Certifying the spin gap of a C₁₀H₁₀ non-Kekulé diradical with one hexagon in the extended Hubbard model

The molecule is C₁₀H₁₀, with the SMILES [CH2]C1=CC(=C)C=C([CH2])C1=C. Its 10 carbons, numbered in that order, have one π orbital each, and the 10 bonds are 1–2–3–4–5, 6–7–8, 9–10, 2–9, 4–6 and 7–9. The Hamiltonian is H = −t Σ hᵢⱼ + U Σ nᵢ↑nᵢ↓ + V Σ (nᵢ − 1)(nⱼ − 1), where hᵢⱼ = Σσ (c†ᵢσ cⱼσ + h.c.) hops along a bond. Here t = 1, U = 3 and V = 1 on the bonds, so energies are in units of t.

For 10 π electrons in this finite lattice model, E(S) is the lowest energy with total spin S. Which spin lies lowest, and by how much?

Bounds are rounded outwards (lower ones down, upper ones up). Gaps and ratios come from the rounded numbers.

The Hückel levels are ±2.307, ±1.536, ±1.414, ±0.565 and 0 (twice), so 10 free electrons leave an open shell, with two in the two orbitals at 0. That level is spanned by |1⟩ − |3⟩ + |5⟩ and |1⟩ − |3⟩ + |6⟩ − |8⟩. Atoms 1, 3, 5, 6, 8 and 9 form one sublattice, against four in the other, so Ovchinnikov's rule suggests S = 1. The table has the first four of the six possible spins.

S | multiplets | free electrons | E(S) ≤ (Lanczos vector)
0 | 19,404 | −11.64 | −7.463
1 | 29,700 | −11.64 | −7.649
2 | 12,375 | −10.51 | −6.970
3 | 1,925 | −7.69 | −5.065

The trial states suggest Δ = E(0) − E(1) ≈ 0.186, but a positive lower bound on Δ needs a lower bound on E(0) above −7.649. We minimize ⟨H⟩ over moments for which ⟨A†B⟩ is a positive semidefinite matrix, and verify the dual solution in interval arithmetic. The sector enters as ⟨A†Z⟩ = 0 for Z = Σnᵢ − 10 and the total Sᶻ − S and S⁺, which annihilate a multiplet's top state. Moments are averaged over particle–hole conjugation and the symmetry (1↔8, 2↔7, 3↔6). Rung 0 draws A and B from 1, cᵢσ, nᵢ, nᵢ↑nᵢ↓, cᵢ↑cᵢ↓ and the spins Sᵢ, and each later rung adds a family, all together with adjoints, spin-rotated images and i ↔ j.

rung | added | moments | seconds | E(0) ≥ | E(1) ≥ | Δ ≥ | Δ ≤
0 | – | 129 and 227 | 0.2 | −11.644 | −11.644 | −3.995 | 4.181
1 | nᵢ↓cᵢ↑ on the 10 atoms | 166 and 305 | 0.2 | −9.910 | −9.732 | −2.261 | 2.269
2 | c†c and cc on all 45 pairs (the D, Q and G conditions) | 872 and 2219 | 18 | −7.811 | −7.828 | −0.162 | 0.365
3 | Sᶻᵢcⱼ↑ + S⁻ᵢcⱼ↓ on the 10 bonds | 960 and 2391 | 20 | −7.795 | −7.821 | −0.146 | 0.358
4 | nᵢcⱼ↑ on the 10 bonds | 1112 and 2705 | 26 | −7.756 | −7.789 | −0.107 | 0.326
5 | c†ⱼ↓cᵢ↑cᵢ↓ on the 10 bonds | 1328 and 3147 | 30 | −7.744 | −7.777 | −0.095 | 0.314
6 | Sᶻᵢcₖ↑ + S⁻ᵢcₖ↓ on the 14 pairs i, k two bonds apart | 1726 and 4036 | 48 | −7.706 | −7.758 | −0.057 | 0.295

No rung proves Δ > 0: the last leaves 0.243 between the bounds on E(0), which is 1.3 times the expected gap. The differences of each rung's two lower bounds, −0.178, 0.017, 0.026, 0.033, 0.033 and 0.052 from rung 1 on, are only estimates, and rung 1 has the sign opposite to the trial states'.

Fixing Sᶻ = 0 alone could never prove this order, since the triplet has such a component too. At rung 1 the bound with no condition on the spin is −9.910, against −9.910 for S = 0.

Some uncertified moments at rung 6, beside the symmetry-averaged trial states', are:

moment | S = 0, optimum | S = 0, trial | S = 1, optimum | S = 1, trial
⟨Sᶻ₁⟩ | 0.000 | 0.000 | 0.241 | 0.246
⟨Sᶻ₂⟩ | 0.000 | 0.000 | −0.066 | −0.078
⟨Sᶻ₃⟩ | 0.000 | 0.000 | 0.221 | 0.239
⟨Sᶻ₄⟩ | 0.000 | 0.000 | −0.084 | −0.096
⟨Sᶻ₅⟩ | 0.000 | 0.000 | 0.317 | 0.319
⟨Sᶻ₉⟩ | 0.000 | 0.000 | 0.042 | 0.048
⟨Sᶻ₁₀⟩ | 0.000 | 0.000 | −0.068 | −0.087
⟨h₁₂⟩ | 1.163 | 1.110 | 1.258 | 1.296
⟨h₂₃⟩ | 1.105 | 1.216 | 1.050 | 1.038
⟨h₂₉⟩ | 0.741 | 0.680 | 0.729 | 0.695
⟨h₃₄⟩ | 0.910 | 0.761 | 0.984 | 0.972
⟨h₄₅⟩ | 1.207 | 1.472 | 1.135 | 1.167
⟨h₉,₁₀⟩ | 1.453 | 1.548 | 1.480 | 1.528
electrons per orbital at −1.414 | 1.896 | 1.902 | 1.911 | 1.914
electrons per orbital at −0.565 | 1.736 | 1.768 | 1.763 | 1.781
electrons per orbital at 0.000 | 1.000 | 1.000 | 1.000 | 1.000
electrons per orbital at 0.565 | 0.264 | 0.232 | 0.237 | 0.219

For other values of V the first rungs give these lower bounds on Δ.

V | E(1) ≤ | E(0) ≤ | difference | rung 1 | rung 2 | rung 3
0 | −6.482 | −6.299 | 0.183 | −0.868 | −0.270 | −0.152
0.375 | −6.874 | −6.689 | 0.185 | −1.300 | −0.219 | −0.148
0.75 | −7.318 | −7.131 | 0.187 | −1.833 | −0.184 | −0.148
1.5 | −8.436 | −8.255 | 0.181 | −3.524 | −0.211 | −0.211
3 | −14.614 | −14.615 | −0.001 | −5.312 | −1.258 | −1.258